Casimir inequalities for the spin-(3/2, ½) Heisenberg cross-coupled ladder

Each cell n ∈ ℤ has spins aₙ and bₙ of lengths 3/2 and ½ (ħ = 1), and

H = Σₙ [−4 (aₙ·aₙ₊₁ + bₙ·bₙ₊₁) + aₙ·bₙ + 2 (aₙ·bₙ₊₁ + bₙ·aₙ₊₁)].

Bound the ground-state energy per cell, e, in exact rationals by adding angular momenta.

Bounds and percentage ranges are rounded outwards (lower ends down, upper ends up). The gap and percentages come from the printed bounds.

Averaged over n, let x = ⟨aₙ·aₙ₊₁⟩, y = ⟨bₙ·bₙ₊₁⟩, z = ⟨aₙ·bₙ⟩ and u = ⟨aₙ·bₙ₊₁ + bₙ·aₙ₊₁⟩/2, so that e = −4x − 4y + z + 4u. A block here is two groups of spins, with one coupling inside each and one between them. The pairs in a group of total length A add up to [A(A + 1) − Σs(s + 1)]/2, and groups of lengths A ≥ B have a scalar product in [−B(A + 1), AB]. A block's lowest level, averaged over its images under the lattice's symmetries, is a linear inequality on the means, and a linear program combines these.

Single bonds give x ≤ 9/4, y ≤ 1/4, z ≥ −5/4 and u ≥ −5/4, so e ≥ −9 − 1 − 5/4 − 5 = −65/4 = −16.25.

Blocks of three spins:
- b₁·(a₁ + a₂) ≥ −½×(3 + 1), so z + u ≥ −2 (the last optimum had −5/2).
- b₂·(a₁ + a₃) ≥ −½×(3 + 1), so u ≥ −1 (was −5/4).
Then e = −4x − 4y + (z + u) + 3u ≥ −9 − 1 − 2 − 3 = −15. An optimal point is x = 9/4, y = 1/4, z = −1, u = −1.

Blocks of four spins:
- b₂·(a₁ + a₂ + a₃) ≥ −½×(9/2 + 1), so z + 2u ≥ −11/4 (was −3).
Then e = −4x − 4y + (z + 2u) + 2u ≥ −9 − 1 − 11/4 − 2 = −59/4 = −14.75. An optimal point is x = 9/4, y = 1/4, z = −3/4, u = −1. Such blocks of five or six gain nothing in x, y, z and u alone.

All two-group blocks of up to six among seven consecutive spins (ordered a₁, b₁, a₂, …), with 10 unknowns, stay at −59/4.

From above, take products of blocks in which two groups at full length are coupled to their least total spin. The projection theorem gives the moments, and a bond between blocks has their product. Periods of 1, 2, 3 and 4 cells were searched.
- Single spins, repeated every cell: point a₁ up and b₁ down. Then x = 9/4, y = 1/4, z = −3/4 and u = −3/4, so e ≤ −55/4 = −13.75.
- Pairs: nothing lower was found.
- Up to four spins: nothing lower was found.

Numerically, locally translation-invariant density matrices on 8 spins certify e ≥ −14.439 (2 s for the best cluster tried), and a matrix-product state of bond dimension 32 certifies e ≤ −14.314 (1 s). The gap between the rational bounds −59/4 and −55/4 is 1.00, about 7.0% of |e| ≈ 14.314. By the numerical bounds, the rational lower bound's own error is 31 to 44% of that gap.

The matrix-product state has x = 2.2276, y = 0.2426, z = −0.8746 and u = −0.8898 (uncertified). Its excess over −59/4, which includes its own error, is the sum of each inequality's slack times its multiplier:

inequality | slack | multiplier | product
x ≤ 9/4 | 0.0224 | 4 | 0.0896
y ≤ 1/4 | 0.0074 | 4 | 0.0296
z + 2u ≥ −11/4 | 0.0958 | 1 | 0.0958
u ≥ −1 | 0.1102 | 2 | 0.2204

These products, from the rounded means, add up to 0.4354.

With coupling J on the u bonds, e = −4x − 4y + z + 2Ju. The inequalities above give:

J | optimal x, y, z, u | e ≥
0 to 1 | 9/4, 1/4, −5/4, −3/4 | −45/4 − (3/2)J
1 to 16 | 9/4, 1/4, −3/4, −1 | −43/4 − 2J